Bounds on the spin states of a dimer of σ-bonded four-orbital ions with 10 electrons

The cluster has eight orbitals and 10 electrons, with model parameters in eV:
- ions A and B: orbitals σ, a, b and c at ε = 0, with σ raised by 0.3; U = 5, J = 0.8
Each atom has Σ εᵢnᵢ + U Σ nᵢ↑nᵢ↓, plus Kanamori's (U − 5J/2)nᵢnⱼ − 2J Sᵢ·Sⱼ + J(c†ᵢ↑c†ᵢ↓cⱼ↓cⱼ↑ + h.c.) for each pair of its orbitals. The hopping −t Σσ (c†ᵢσ cⱼσ + h.c.) has t = 1.4 for A(σ)–B(σ).

E(S) is this finite model's lowest energy with total spin S, measured from 62.2 eV, the rounded minimum without hopping. Which spin is lowest, and how much of the Hilbert space does a proof need?

Bounds are rounded outwards (lower ones down, upper ones up, after a tiny safety margin that can shift even round values). Differences and percentages come from the printed numbers, and those marked ≤ are rounded up.

Write n(s) for an atom with n electrons and spin s. The atomic multiplets used below are
- A and B: 4(2) at 15.9; 4(1) at 19.046 and 20.754; 4(0) at 20.646 and 22.354; 5(3/2) at 31.1 and 31.4; 5(1/2) at 33.5; 6(1) at 49.2; 6(0) at 50.8

Sort the states of spin S into classes by the multiplet on each atom, merging classes that differ by a symmetry of the bond pattern. If a state's parts have lengths xₖ, then ⟨H⟩ ≥ Σ fₖxₖ² − 2Σ τₖₗxₖxₗ, where fₖ is class k's atomic energy and τₖₗ, for l < k, is the norm of the hopping between two classes. So this comparison matrix's lowest eigenvalue bounds E(S) from below. H also conserves the parity of the electron count in each of {A(σ), B(σ)}, A(a), A(b), A(c), B(a), B(b) and B(c), so each parity sector can have its own matrix, and E(S) is at least the least of their bounds. Numerically a lowest state lies in (even, odd, even, odd, odd, odd, even) for S = 0 and (odd, odd, odd, even, odd, odd, odd) for S = 3. There the matrix has six classes for S = 0 and two classes for S = 3.

class | A B | f | τ to earlier rows, S = 0 | τ to earlier rows, S = 3 | x² at the bound, S = 0 | true weight
1 | 5(3/2) 5(3/2) | 0 | – | no such state | 0.885 | 0.890
2 | 5(3/2) 5(3/2) | 0.3 | no such state | – | – | –
3 | 6(1) 4(2) | 2.9 | no such state | 1.40 to 2 | – | –
4 | 5(1/2) 5(1/2) | 4.8 | – | no such state | 0.011 | 0.009
5 | 6(1) 4(1) | 6.046 | 1.88 to 1, 1.33 to 4 | no such state | 0.079 | 0.077
6 | 6(1) 4(1) | 7.754 | 1.30 to 1, 0.921 to 4 | no such state | 0.024 | 0.024
7 | 6(0) 4(0) | 9.246 | 2.30 to 4 | no such state | 0.0006 | <10⁻⁵
8 | 6(0) 4(0) | 10.954 | 1.59 to 4 | no such state | 0.0002 | <10⁻⁵

With their entries unrounded, the matrices' lowest eigenvalues are at least −0.7741 and −0.3105. Next, keep all states below a cut in f. Alone they give an upper bound. Keeping their coupling to the rest, whose own block is replaced by floors from its comparison matrix, gives a lower bound. For S = 0 the cuts keep 16, 16, 326 and 776 of 1176 states. The last row is a verified diagonalization, and the others took 20 s in all.

method | E(0) | E(1) | E(2) | E(3)
classes by charge alone | ≥ −1.170 | ≥ −1.858 | ≥ −1.857 | ≥ −0.611
classes by multiplet | ≥ −0.775 | ≥ −0.716 | ≥ −0.502 | ≥ −0.311
classes by multiplet and parity | ≥ −0.775 | ≥ −0.716 | ≥ −0.502 | ≥ −0.311
cut at 1 eV | [−0.775, 0.001] | [−0.716, 0.001] | [−0.502, 0.001] | [−0.311, 0.001]
cut at 3 eV | [−0.775, 0.001] | [−0.716, 0.001] | [−0.502, −0.073] | [−0.311, −0.310]
cut at 6 eV | [−0.767, 0.001] | [−0.689, 0.001] | [−0.502, −0.073] | [−0.311, −0.310]
cut at 10 eV | [−0.767, −0.766] | [−0.689, −0.688] | [−0.502, −0.501] | [−0.311, −0.310]
all states | [−0.7668, −0.7667] | [−0.6886, −0.6885] | [−0.5011, −0.5010] | [−0.3105, −0.3104]

For S = 0 the multiplet bound in the sector shown misses the last row's upper end by 0.0074 eV, or 0.97% of |E(0)|, which measures the gain from hopping. Making the true state's couplings between classes all negative changes nothing, so the slack comes from its parts not attaining the norms and floors. The ground state is a singlet, and the triplet is 78.1 to 78.3 meV higher. Given its upper bound, the rows down to classes by multiplet already exclude the other spins shown. Successive intervals from S = 0 are in the ratio 1 : 2.40 : 2.44, where a Heisenberg coupling gives 1 : 2 : 3 and pure double exchange gives equal ones.

With every hopping scaled, the bound by multiplet and parity and a numerical eigenvector give these brackets.

factor | E(0) | E(1) | E(2) | E(3) | width/|E(0)|
0.25 | [−0.05005, −0.05004] | [−0.04198, −0.04196] | [−0.02552, −0.02551] | [−0.00001, 0.00001] | ≤0.02%
0.5 | [−0.19870, −0.19854] | [−0.17001, −0.16946] | [−0.10714, −0.10713] | [−0.00001, 0.00001] | 0.081%
1.5 | [−1.677, −1.624] | [−1.708, −1.523] | [−1.27724, −1.27723] | [−0.86982, −0.86981] | 3.3%
2 | [−2.844, −2.675] | [−3.073, −2.575] | [−2.34131, −2.34130] | [−1.48707, −1.48706] | 6.3%